Rotating before bounding: eight Majorana fermions with four couplings

The γᵢ are Hermitian, with γᵢγⱼ + γⱼγᵢ = 2δᵢⱼ, and act on 16 states, of both fermion parities. A string is a Hermitian product such as iγ₁γ₂, and squares to 1. Enclose the lowest eigenvalue E₀ of
  (a) H = 2iγ₂γ₄ − 4iγ₃γ₇ + 4γ₁γ₂γ₄γ₈ − 3γ₅γ₆γ₇γ₈
  (b) H = −4iγ₂γ₄ + 3iγ₃γ₇ + 4γ₁γ₂γ₄γ₈ − 4γ₅γ₆γ₇γ₈

Bounds, including intermediate ones, are rounded outwards (lower ones down, upper ones up). Percentages come from the rounded numbers as printed.

(a) A sum Σ aP of mutually anticommuting strings squares to Σ a², so it is at least −√(Σ a²). Splitting the terms into such groups,
  4γ₁γ₂γ₄γ₈ − 3γ₅γ₆γ₇γ₈ ≥ −√(16 + 9) = −5
  2iγ₂γ₄ − 4iγ₃γ₇ ≥ −6 (term by term)
and E₀ ≥ −11.

A unitary U = exp(iθG/2) keeps the spectrum but changes this bound, so G and θ can be chosen to improve it. A string P that anticommutes with G becomes U†PU = cP + i·sPG, where c = cos θ and s = sin θ. G = iγ₁γ₂γ₄γ₅γ₆γ₇ with c = 0.6, s = 0.8 sends
  −4iγ₃γ₇ → −(12i/5)γ₃γ₇ − (16i/5)γ₁γ₂γ₃γ₄γ₅γ₆, 4γ₁γ₂γ₄γ₈ → 2.4γ₁γ₂γ₄γ₈ + 3.2γ₅γ₆γ₇γ₈, −3γ₅γ₆γ₇γ₈ → −1.8γ₅γ₆γ₇γ₈ + 2.4γ₁γ₂γ₄γ₈
and gives H′ = 2iγ₂γ₄ − (12i/5)γ₃γ₇ − (16i/5)γ₁γ₂γ₃γ₄γ₅γ₆ + 4.8γ₁γ₂γ₄γ₈ + 1.4γ₅γ₆γ₇γ₈.

Grouping again,
  2iγ₂γ₄ ≥ −2
  −(16i/5)γ₁γ₂γ₃γ₄γ₅γ₆ + 4.8γ₁γ₂γ₄γ₈ ≥ −5.769
  −(12i/5)γ₃γ₇ + 1.4γ₅γ₆γ₇γ₈ ≥ −2.779
so E₀ ≥ −10.548.

For an upper bound, use the original H and start from the uniform mixture with iγ₂γ₄ = iγ₁γ₈ = −1, iγ₃γ₇ = 1. Apply U for
  G = γ₃γ₅γ₆γ₈, c₁ = 12/13, s₁ = −5/13
Only products of the fixed strings have nonzero means in the starting state, so ⟨iγ₂γ₄⟩ = −1, ⟨iγ₃γ₇⟩ = c₁ = 12/13, ⟨γ₁γ₂γ₄γ₈⟩ = −c₁ = −12/13, ⟨γ₅γ₆γ₇γ₈⟩ = −s₁ = 5/13. This gives ⟨H⟩ = 2·(−1) − 4·(12/13) + 4·(−12/13) − 3·(5/13) = −137/13 ≤ −10.5384.

Hence −10.548 ≤ E₀ ≤ −10.5384, a gap of 0.091% of the trial energy's depth below the spectrum's mean (at 0). Numerically (uncertified) E₀ ≈ −10.54400, so the upper bound has 58% of the slack.

(b) Grouping the terms,
  4γ₁γ₂γ₄γ₈ − 4γ₅γ₆γ₇γ₈ ≥ −√(16 + 16) = −4√2
  −4iγ₂γ₄ + 3iγ₃γ₇ ≥ −7 (term by term)
and E₀ ≥ −7 − 4√2 ≥ −12.6569.

G = iγ₁γ₂γ₄γ₅γ₆γ₇ with c = 0.6, s = 0.8 sends
  3iγ₃γ₇ → (9i/5)γ₃γ₇ + (12i/5)γ₁γ₂γ₃γ₄γ₅γ₆, 4γ₁γ₂γ₄γ₈ → 2.4γ₁γ₂γ₄γ₈ + 3.2γ₅γ₆γ₇γ₈, −4γ₅γ₆γ₇γ₈ → −2.4γ₅γ₆γ₇γ₈ + 3.2γ₁γ₂γ₄γ₈
and gives H′ = −4iγ₂γ₄ + (9i/5)γ₃γ₇ + (12i/5)γ₁γ₂γ₃γ₄γ₅γ₆ + 5.6γ₁γ₂γ₄γ₈ + 0.8γ₅γ₆γ₇γ₈.

Grouping again,
  −4iγ₂γ₄ ≥ −4
  (12i/5)γ₁γ₂γ₃γ₄γ₅γ₆ + 5.6γ₁γ₂γ₄γ₈ ≥ −6.093
  (9i/5)γ₃γ₇ + 0.8γ₅γ₆γ₇γ₈ ≥ −1.97
so E₀ ≥ −12.063.

For an upper bound, use the original H and start from the uniform mixture with iγ₂γ₄ = iγ₁γ₈ = 1, iγ₃γ₇ = −1. Apply U for
  G = γ₃γ₅γ₆γ₈, c₁ = 15/17, s₁ = 8/17
Then ⟨iγ₂γ₄⟩ = 1, ⟨iγ₃γ₇⟩ = ⟨γ₁γ₂γ₄γ₈⟩ = −c₁ = −15/17, ⟨γ₅γ₆γ₇γ₈⟩ = s₁ = 8/17. This gives ⟨H⟩ = −4 + 3·(−15/17) + 4·(−15/17) − 4·(8/17) = −205/17 ≤ −12.0588.

Hence −12.063 ≤ E₀ ≤ −12.0588, a gap of 0.035% of the trial energy's depth below the spectrum's mean (at 0). Numerically E₀ ≈ −12.06226, so the upper bound has 82% of the slack.